Building a superpotential for a power-law potential, one function at a time

In the continuum in three dimensions, H = −∇² + V(r) (ħ = 1, mass ½), with V(r) = r^(2/3). Bound the lowest level E with ℓ = 3 and with ℓ = 6 by factorizing H. Errors are relative to the kinetic energy.

Bounds are rounded outwards (lower ones down, upper ones up). Errors come from the printed numbers, unless stated otherwise.

For ℓ = 3 and any φ(r), let A = d/dr − 4/r + φ. On reduced radial functions H = A†A + L, where L = V + φ′ + 8φ/r − φ², so E ≥ inf L (Barta), as A†A ≥ 0. If the solution of Au = 0 has a finite norm and energy, it gives the upper bound ⟨L⟩. Maximizing inf L is a convex problem. Of 28 candidate terms, each step adds the one that does best and can be rounded and proved in interval arithmetic, with near ties going to the shorter formula. A few of the others, picked by rank, are compared with it, using unrounded and uncertified optima. The tables give each step's bounds, L at a few radii, and the time to round and prove the lower bound. Errors are measured from the middle of the node count's interval.

1. Alone, r^(1/3) leaves an error of 7.3%. Using r/√(4 + r²) instead would make it 1.5 times as large, and using r e^(−0.2r) instead would make it 1.7 times as large. With φ = 0.58r^(1/3), L = 29/(6r^(2/3)) + 0.6636r^(2/3) ≥ 3.581, tightest at r ≈ 4.4. Here u = r⁴ exp(−0.435r^(4/3)).
2. Adding r e^(−0.05r) removes 98% of the error. That gain would be 96% as large with r/(4 + r²), 1.5% with 1/(5 + r) and under 1% with 1/r. With φ = 0.177r^(1/3) + 0.1813r e^(−0.05r), L = 1.475/r^(2/3) + 0.968671r^(2/3) + 1.6317e^(−0.05r) − 0.009065r e^(−0.05r) − 0.0641802r^(4/3) e^(−0.05r) − 0.03286969r²e^(−0.1r) ≥ 3.6458, tightest at r ≈ 3.5 and 6.1. Here u = r⁴ exp(−0.13275r^(4/3) + 72.52e^(−0.05r) + 3.626r e^(−0.05r)).
3. Adding r e^(−0.25r²) removes 48% of the error. That gain would be 82% as large with r/√(4 + r²), 3.4% with 1/(2 + r) and under 1% with 1/r. With φ = 0.181r^(1/3) + 0.1793r e^(−0.05r) − 0.012r e^(−0.25r²), φ′ = 181/(3000r^(2/3)) + 0.008965(20 − r)e^(−0.05r) + 0.006(r² − 2)e^(−0.25r²) and L ≥ 3.6465, tightest at r ≈ 2.9 and 5.4.
4. Adding r e^(−0.5r) removes 69% of the error. That gain would be 87% as large with r/(4 + r²). With φ = 0.06r^(1/3) + 0.2231r e^(−0.05r) − 0.0094r e^(−0.25r²) + 0.0892r e^(−0.5r), φ′ = 0.02/r^(2/3) + 0.011155(20 − r)e^(−0.05r) + 0.0047(r² − 2)e^(−0.25r²) + 0.0446(2 − r)e^(−0.5r) and L ≥ 3.64702, tightest at r ≈ 4.0 and 6.3.
5. Adding r/(4 + r²) removes 70% of the error. That gain would be 26% as large with r e^(−0.04r²). With φ = 0.11r^(1/3) + 0.221r e^(−0.05r) + 0.01818r e^(−0.25r²) + 0.32434r e^(−0.5r) − 1.00852r/(4 + r²), φ′ = 11/(300r^(2/3)) + 0.01105(20 − r)e^(−0.05r) + 0.00909(2 − r²)e^(−0.25r²) + 0.16217(2 − r)e^(−0.5r) + 1.00852(2 + r)(r − 2)/(4 + r²)² and L ≥ 3.647185, tightest at r ≈ 2.3, 3.6, 4.8 and 7.0.

A validated node count gives 3.647254742 < E < 3.647254743, with a kinetic energy near 0.912.
step | lower | error | upper | error | L(2) | L(3.3) | L(4.5) | L(5.8) | L(8) | time
1 | 3.581 | 7.3% | 3.6543 | 0.77% | 4.098 | 3.651 | 3.582 | 3.639 | 3.863 | 10 ms
2 | 3.6458 | 0.16% | 3.647266 | 0.0012% | 3.6729 | 3.6460 | 3.6466 | 3.6460 | 3.6550 | 70 ms
3 | 3.6465 | 0.083% | 3.6472611 | 0.00070% | 3.65500 | 3.64670 | 3.64669 | 3.64662 | 3.6590 | 0.1 s
4 | 3.64702 | 0.026% | 3.6472559 | 0.00013% | 3.64783 | 3.64718 | 3.64710 | 3.64710 | 3.65183 | 0.2 s
5 | 3.647185 | 0.0076% | 3.64725497 | 0.000025% | 3.647543 | 3.647195 | 3.647189 | 3.647238 | 3.647759 | 0.3 s

Refitting without one term multiplies the final unrounded error by 11 (r^(1/3)), 49 (r e^(−0.05r)), 2.4 (r e^(−0.25r²)), 4.2 (r e^(−0.5r)) and 3.3 (r/(4 + r²)). At step 4 the dual optimum (uncertified), the lowest-energy distribution that these terms can't rule out, puts probabilities 0.08, 0.61 and 0.31 at r ≈ 2.3, 4.0 and 6.3. Its ⟨r⟩ ≈ 4.58 and ⟨V⟩ ≈ 2.73 compare with the true 4.58 and 2.74.

For ℓ = 6, L = V + φ′ + 14φ/r − φ².

1. Alone, r^(1/3) leaves an error of 4.2%. Using r e^(−0.1r) instead would make it about the same, and using r/√(4 + r²) instead would make it 1.8 times as large. With φ = 0.58r^(1/3), L = 1247/(150r^(2/3)) + 0.6636r^(2/3) ≥ 4.697, tightest at r ≈ 6.7. Here u = r⁷ exp(−0.435r^(4/3)).
2. Adding r/(400 + r²) removes 97% of the error. That gain would be 97% as large with r e^(−0.0025r²). With φ = 0.205r^(1/3) + 46.1r/(400 + r²), L = 1763/(600r^(2/3)) + 0.957975r^(2/3) + 691.5/(400 + r²) − 18.901r^(4/3)/(400 + r²) − 2217.41r²/(400 + r²)² ≥ 4.7456, tightest at r ≈ 7.6. Here u = r⁷ (400 + r²)^(−23.05) exp(−0.15375r^(4/3)).
3. Adding r e^(−0.0025r²) removes 55% of the error. That gain would be 65% as large with r/√(400 + r²). With φ = 0.22r^(1/3) + 92r/(400 + r²) − 0.11988r e^(−0.0025r²), φ′ = 11/(150r^(2/3)) − 92(20 + r)(r − 20)/(400 + r²)² + 0.0005994(r² − 200)e^(−0.0025r²) and L ≥ 4.74645, tightest at r ≈ 5.6 and 8.3.

A validated node count gives 4.74715725 < E < 4.74715726, with a kinetic energy near 1.19.
step | lower | error | upper | error | L(4) | L(5.3) | L(6.7) | L(8.2) | L(10) | time
1 | 4.697 | 4.2% | 4.7526 | 0.46% | 4.971 | 4.752 | 4.698 | 4.743 | 4.871 | 7 ms
2 | 4.7456 | 0.13% | 4.747186 | 0.0024% | 4.7488 | 4.7461 | 4.7462 | 4.7462 | 4.7612 | 70 ms
3 | 4.74645 | 0.059% | 4.7471622 | 0.00042% | 4.75534 | 4.74656 | 4.74673 | 4.74651 | 4.74823 | 0.1 s

At step 3 the dual optimum (uncertified), the lowest-energy distribution that these terms can't rule out, puts probabilities 0.57 and 0.43 at r ≈ 5.53 and 8.38. Its ⟨r⟩ ≈ 6.76 and ⟨V⟩ ≈ 3.56 compare with the true 6.76 and 3.56.

These factorizations alone put the excitation energy between 1.09919 and 1.09998.